Kerr modes with hopping on a triangle with a tail

The a are boson annihilation operators, with no limit on the numbers n = a†a. Enclose the lowest eigenvalue E₀ of
  (a) H = −4a₁†a₁ − 4a₂†a₂ + 4a₃†a₃ + 4a₄†a₄ + a₁†²a₁² + a₂†²a₂² + 3a₃†²a₃² + a₄†²a₄² − (4a₁ + 4a₂ + 4a₃ + 4a₄ + 4a₂†a₁ + a₃†a₁ + a₃†a₂ + 4a₄†a₃ + h.c.)
  (b) H = a₂†a₂ + a₃†a₃ + a₄†a₄ + a₁†²a₁² + 3a₂†²a₂² + a₃†²a₃² + a₄†²a₄² − (2a₁ + 6a₂ + 3a₃ + 6a₄ + 4a₂†a₁ + 4a₃†a₁ + 2a₃†a₂ + 2a₄†a₃ + h.c.)
  (c) H = −2a₁†a₁ − 2a₂†a₂ + 4a₃†a₃ − 2a₄†a₄ + 2a₁†²a₁² + 2a₂†²a₂² + 3a₃†²a₃² + 3a₄†²a₄² − (12a₁ + 12a₂ + 2a₃ + 2a₄ + 3a₂†a₁ + 3a₃†a₁ + 3a₃†a₂ + 3a₄†a₃ + h.c.)
  (d) H = 4a₁†a₁ + 4a₂†a₂ + a₃†a₃ + 4a₄†a₄ + 2a₁†²a₁² + 2a₂†²a₂² + a₃†²a₃² + a₄†²a₄² − (12a₁ + 12a₂ + 8a₃ + 8a₄ + a₂†a₁ + 6a₃†a₁ + 6a₃†a₂ + 2a₄†a₃ + h.c.)

Bounds are rounded outwards (lower ones down, upper ones up). Percentages come from the rounded numbers as printed.

(a) With |A|² = A†A, put each term that changes the n's into a square:
  4|a₁ − a₂|² = 4a₁†a₁ + 4a₂†a₂ − (4a₂†a₁ + h.c.)
  (1/2)|a₁ − 2a₃|² = (1/2)a₁†a₁ + 2a₃†a₃ − (a₃†a₁ + h.c.)
  (1/2)|a₂ − 2a₃|² = (1/2)a₂†a₂ + 2a₃†a₃ − (a₃†a₂ + h.c.)
  4|a₃ − a₄|² = 4a₃†a₃ + 4a₄†a₄ − (4a₄†a₃ + h.c.)
  (2/5)|−5 + 2a₁|² = 10 + (8/5)a₁†a₁ − (4a₁ + h.c.)
  (2/5)|−5 + 2a₂|² = 10 + (8/5)a₂†a₂ − (4a₂ + h.c.)
  (2/3)|−3 + 2a₃|² = 6 + (8/3)a₃†a₃ − (4a₃ + h.c.)
  (2/3)|−3 + 2a₄|² = 6 + (8/3)a₄†a₄ − (4a₄ + h.c.)
Since a†²a² = n(n − 1), what is left is −32 and a function of each whole number n:
  n₁(n₁ − 1) − (101/10)n₁ ≥ −153/5, at n₁ = 6
  n₂(n₂ − 1) − (101/10)n₂ ≥ −153/5, at n₂ = 6
  3n₃(n₃ − 1) − (20/3)n₃ ≥ −22/3, at n₃ = 2
  n₄(n₄ − 1) − (8/3)n₄ ≥ −10/3, at n₄ = 2
The squares are nonnegative, so adding all this gives E₀ ≥ −1558/15 ≥ −103.8667.

For an upper bound, take coherent states with α = (2.2, 2.2, 1.2, 1.2), which replace each a and a† by its α. Then ⟨H⟩ = −4·4.84 − 4·4.84 + 4·1.44 + 4·1.44 + 23.4256 + 23.4256 + 3·2.0736 + 2.0736 − 8·2.2 − 8·2.2 − 8·1.2 − 8·1.2 − 8·4.84 − 2·2.64 − 2·2.64 − 8·1.44 = −87.2544.

Hence −103.8667 ≤ E₀ ≤ −87.2544, a gap of 19% of the trial energy's depth below the vacuum (at 0).

(b) Take
  (2/3)|2a₁ − 3a₂|² = (8/3)a₁†a₁ + 6a₂†a₂ − (4a₂†a₁ + h.c.)
  4|a₁ − a₃|² = 4a₁†a₁ + 4a₃†a₃ − (4a₃†a₁ + h.c.)
  (1/3)|3a₂ − 2a₃|² = 3a₂†a₂ + (4/3)a₃†a₃ − (2a₃†a₂ + h.c.)
  2|a₃ − a₄|² = 2a₃†a₃ + 2a₄†a₄ − (2a₄†a₃ + h.c.)
  |−2 + a₁|² = 4 + a₁†a₁ − (2a₁ + h.c.)
  |−3 + 2a₂|² = 9 + 4a₂†a₂ − (6a₂ + h.c.)
  (3/2)|−2 + a₃|² = 6 + (3/2)a₃†a₃ − (3a₃ + h.c.)
  (2/5)|−5 + 3a₄|² = 10 + (18/5)a₄†a₄ − (6a₄ + h.c.)
What is left is −29 and
  n₁(n₁ − 1) − (23/3)n₁ ≥ −56/3, at n₁ = 4
  3n₂(n₂ − 1) − 12n₂ ≥ −18, at n₂ = 2
  n₃(n₃ − 1) − (47/6)n₃ ≥ −58/3, at n₃ = 4
  n₄(n₄ − 1) − (23/5)n₄ ≥ −39/5, at n₄ = 3
So E₀ ≥ −464/5 = −92.8.

For an upper bound, take coherent states with α = (2, 1.5, 2, 1.5). Then ⟨H⟩ = 2.25 + 4 + 2.25 + 16 + 3·5.0625 + 16 + 5.0625 − 4·2 − 12·1.5 − 6·2 − 12·1.5 − 8·3 − 8·4 − 4·3 − 4·3 = −75.25.

Hence −92.8 ≤ E₀ ≤ −75.25, a gap of 23% of the trial energy's depth below the vacuum (at 0).

(c) Take
  3|a₁ − a₂|² = 3a₁†a₁ + 3a₂†a₂ − (3a₂†a₁ + h.c.)
  (1/2)|2a₁ − 3a₃|² = 2a₁†a₁ + (9/2)a₃†a₃ − (3a₃†a₁ + h.c.)
  (1/2)|2a₂ − 3a₃|² = 2a₂†a₂ + (9/2)a₃†a₃ − (3a₃†a₂ + h.c.)
  3|a₃ − a₄|² = 3a₃†a₃ + 3a₄†a₄ − (3a₄†a₃ + h.c.)
  6|−2 + a₁|² = 24 + 6a₁†a₁ − (12a₁ + h.c.)
  6|−2 + a₂|² = 24 + 6a₂†a₂ − (12a₂ + h.c.)
  (1/3)|−3 + 2a₃|² = 3 + (4/3)a₃†a₃ − (2a₃ + h.c.)
  (1/3)|−3 + 2a₄|² = 3 + (4/3)a₄†a₄ − (2a₄ + h.c.)
What is left is −54 and
  2n₁(n₁ − 1) − 13n₁ ≥ −28, at n₁ = 4
  2n₂(n₂ − 1) − 13n₂ ≥ −28, at n₂ = 4
  3n₃(n₃ − 1) − (28/3)n₃ ≥ −38/3, at n₃ = 2
  3n₄(n₄ − 1) − (19/3)n₄ ≥ −20/3, at n₄ = 2
So E₀ ≥ −388/3 ≥ −129.3334.

For an upper bound, take coherent states with α = (1.8, 1.8, 1.2, 1). Then ⟨H⟩ = −2·3.24 − 2·3.24 + 4·1.44 − 2 + 2·10.4976 + 2·10.4976 + 3·2.0736 + 3 − 24·1.8 − 24·1.8 − 4·1.2 − 4 − 6·3.24 − 6·2.16 − 6·2.16 − 6·1.2 = −105.7488.

Hence −129.3334 ≤ E₀ ≤ −105.7488, a gap of 22% of the trial energy's depth below the vacuum (at 0).

(d) Take
  |a₁ − a₂|² = a₁†a₁ + a₂†a₂ − (a₂†a₁ + h.c.)
  |3a₁ − 2a₃|² = 9a₁†a₁ + 4a₃†a₃ − (6a₃†a₁ + h.c.)
  |3a₂ − 2a₃|² = 9a₂†a₂ + 4a₃†a₃ − (6a₃†a₂ + h.c.)
  (1/3)|2a₃ − 3a₄|² = (4/3)a₃†a₃ + 3a₄†a₄ − (2a₄†a₃ + h.c.)
  6|−2 + a₁|² = 24 + 6a₁†a₁ − (12a₁ + h.c.)
  6|−2 + a₂|² = 24 + 6a₂†a₂ − (12a₂ + h.c.)
  (4/5)|−5 + 2a₃|² = 20 + (16/5)a₃†a₃ − (8a₃ + h.c.)
  (4/3)|−3 + 2a₄|² = 12 + (16/3)a₄†a₄ − (8a₄ + h.c.)
What is left is −80 and
  2n₁(n₁ − 1) − 12n₁ ≥ −24, at n₁ = 3
  2n₂(n₂ − 1) − 12n₂ ≥ −24, at n₂ = 3
  n₃(n₃ − 1) − (173/15)n₃ ≥ −196/5, at n₃ = 6
  n₄(n₄ − 1) − (13/3)n₄ ≥ −7, at n₄ = 3
So E₀ ≥ −871/5 = −174.2.

For an upper bound, take coherent states with α = (1.8, 1.8, 2.4, 1.6). Then ⟨H⟩ = 4·3.24 + 4·3.24 + 5.76 + 4·2.56 + 2·10.4976 + 2·10.4976 + 33.1776 + 6.5536 − 24·1.8 − 24·1.8 − 16·2.4 − 16·1.6 − 2·3.24 − 12·4.32 − 12·4.32 − 4·3.84 = −152.2784.

Hence −174.2 ≤ E₀ ≤ −152.2784, a gap of 14% of the trial energy's depth below the vacuum (at 0).